Building a superpotential for a rounded exponential well in two dimensions, one function at a time

In the continuum in two dimensions, H = −∇² + V(r) (ħ = 1, mass ½), with V(r) = −15(1 + r)e^(−r). Bound the lowest level E with m = 0 and with |m| = 2 by factorizing H. Errors are relative to the binding energy.

Bounds are rounded outwards (lower ones down, upper ones up). Errors come from the printed numbers, unless stated otherwise.

For m = 0 and any φ(r), let A = d/dr − 1/(2r) + φ. On reduced radial functions H = A†A + L, where L = V + φ′ + φ/r − φ², so E ≥ inf L (Barta), as A†A ≥ 0. If the solution of Au = 0 has a finite norm and energy, it gives the upper bound ⟨L⟩. Maximizing inf L is a convex problem. Of 27 candidate terms, each step adds the one that does best and can be rounded and proved in interval arithmetic, with near ties going to the shorter formula. A few of the others, picked by rank, are compared with it, using unrounded and uncertified optima. The tables give each step's bounds, L at a few radii, and the time to round and prove the lower bound. Errors are measured from the middle of the node count's interval.

1. Alone, r/(4 + r²) leaves an error of 1.1%. Using r e^(−0.25r²) instead would make it 1.5 times as large, and using r/√(1 + r²) instead would make it 2.7 times as large. With φ = 7.9r/(4 + r²), L = 15.8/(4 + r²) − 15e^(−r) − 15r e^(−r) − 78.21r²/(4 + r²)² ≥ −11.06, tightest at r ≈ 0 and 0.80. Here u = √r (4 + r²)^(−3.95).
2. Adding r e^(−0.25r²) removes 49% of the error. That gain would be 75% as large with r/√(4 + r²), 3.1% with 1/(1 + r) and under 1% with 1/r. With φ = 15.9r/(4 + r²) − 1.97r e^(−0.25r²), L = 31.8/(4 + r²) − 15e^(−r) − 15r e^(−r) − 284.61r²/(4 + r²)² − 3.94e^(−0.25r²) + 0.985r²e^(−0.25r²) + 62.646r²e^(−0.25r²)/(4 + r²) − 3.8809r²e^(−0.5r²) ≥ −11.003, tightest at r ≈ 0.77 and 3.1. Here u = √r (4 + r²)^(−7.95) exp(−3.94e^(−0.25r²)).
3. Adding r/√(4 + r²) removes 32% of the error. That gain would be 93% as large with r e^(−r²), 4.9% with 1/(1 + r) and under 1% with 1/r. With φ = 11r/(4 + r²) − 1.28r e^(−0.25r²) + 1.076r/√(4 + r²), φ′ = −11(2 + r)(r − 2)/(4 + r²)² + 0.64(r² − 2)e^(−0.25r²) + 4.304/(4 + r²)^(3/2) and L ≥ −10.984, tightest at r ≈ 0 and 0.95.
4. Adding r/√(0.25 + r²) removes 94% of the error. That gain would be 96% as large with r e^(−4r²). With φ = 3r/(4 + r²) − 0.346r e^(−0.25r²) + 2.83r/√(4 + r²) + 0.1046r/√(0.25 + r²), φ′ = 3/(4 + r²) − 6r²/(4 + r²)² + 0.173(r² − 2)e^(−0.25r²) + 11.32/(4 + r²)^(3/2) + 0.2092/(1 + 4r²)^(3/2) and L ≥ −10.9455, tightest at r ≈ 0.42 and 1.0.

A validated node count gives −10.9431319 < E < −10.9431318.
step | lower | error | upper | error | L(0.05) | L(0.3) | L(0.63) | L(1.1) | L(2) | time
1 | −11.06 | 1.1% | −10.921 | 0.20% | −11.05 | −11.00 | −11.03 | −10.94 | −9.00 | 20 ms
2 | −11.003 | 0.55% | −10.9418 | 0.012% | −10.987 | −10.954 | −10.989 | −10.912 | −10.481 | 60 ms
3 | −10.984 | 0.37% | −10.94302 | 0.0010% | −10.980 | −10.929 | −10.945 | −10.972 | −10.745 | 90 ms
4 | −10.9455 | 0.022% | −10.9431294 | 0.000022% | −10.9426 | −10.9441 | −10.9436 | −10.9453 | −10.9102 | 0.2 s

Refitting without one term multiplies the final unrounded error by 3.8 (r/(4 + r²)), 2.6 (r e^(−0.25r²)), 24 (r/√(4 + r²)) and 18 (r/√(0.25 + r²)).

For |m| = 2, L = V + φ′ + 5φ/r − φ².

1. Alone, r/√(1 + r²) leaves an error of 7.6%. Using r/(4 + r²) instead would make it about the same, and using r e^(−0.5r) instead would make it 1.2 times as large. With φ = 2.2r/√(1 + r²), L = 13.2/√(1 + r²) − 4.84r²/(1 + r²) − 2.2r²/(1 + r²)^(3/2) − 15e^(−r) − 15r e^(−r) ≥ −5.26, tightest at r ≈ 1.4. Here u = r^(5/2) exp(−2.2√(1 + r²)).
2. Adding r e^(−0.04r²) removes 89% of the error. That gain would be 75% as large with r e^(−0.2r). With φ = 1.1r/√(1 + r²) + 0.7r e^(−0.04r²), L = 6.6/√(1 + r²) + 4.2e^(−0.04r²) − 0.056r²e^(−0.04r²) − 1.21r²/(1 + r²) − 1.54r²e^(−0.04r²)/√(1 + r²) − 0.49r²e^(−0.08r²) − 1.1r²/(1 + r²)^(3/2) − 15e^(−r) − 15r e^(−r) ≥ −4.93, tightest at r ≈ 1.3 and 3.1. Here u = r^(5/2) exp(8.75e^(−0.04r²) − 1.1√(1 + r²)).
3. Adding r e^(−r²) removes 92% of the error. That gain would be 91% as large with r/(4 + r²). With φ = 1.25r/√(1 + r²) + 0.6244r e^(−0.04r²) − 0.163r e^(−r²), φ′ = 1.25/(1 + r²)^(3/2) + 0.024976(25 − 2r²)e^(−0.04r²) + 0.163(2r² − 1)e^(−r²) and L ≥ −4.8913, tightest at r ≈ 1.1 and 1.9.

A validated node count gives −4.8877947 < E < −4.8877946.
step | lower | error | upper | error | L(0.5) | L(1) | L(1.5) | L(2.1) | L(3) | time
1 | −5.26 | 7.6% | −4.854 | 0.69% | −3.20 | −4.90 | −5.24 | −4.74 | −3.80 | 20 ms
2 | −4.93 | 0.86% | −4.88746 | 0.0068% | −4.499 | −4.880 | −4.921 | −4.881 | −4.928 | 40 ms
3 | −4.8913 | 0.072% | −4.887778 | 0.00034% | −4.8112 | −4.8907 | −4.8896 | −4.8908 | −4.8844 | 0.1 s

At step 3 the dual optimum (uncertified), the lowest-energy distribution that these terms can't rule out, puts probabilities 0.488, 0.477 and 0.035 at r ≈ 1.05, 1.96 and 2.57. Its ⟨r⟩ ≈ 1.54 and ⟨V⟩ ≈ −8.38 compare with the true 1.54 and −8.37.

These factorizations alone put the excitation energy between 6.0518 and 6.0578.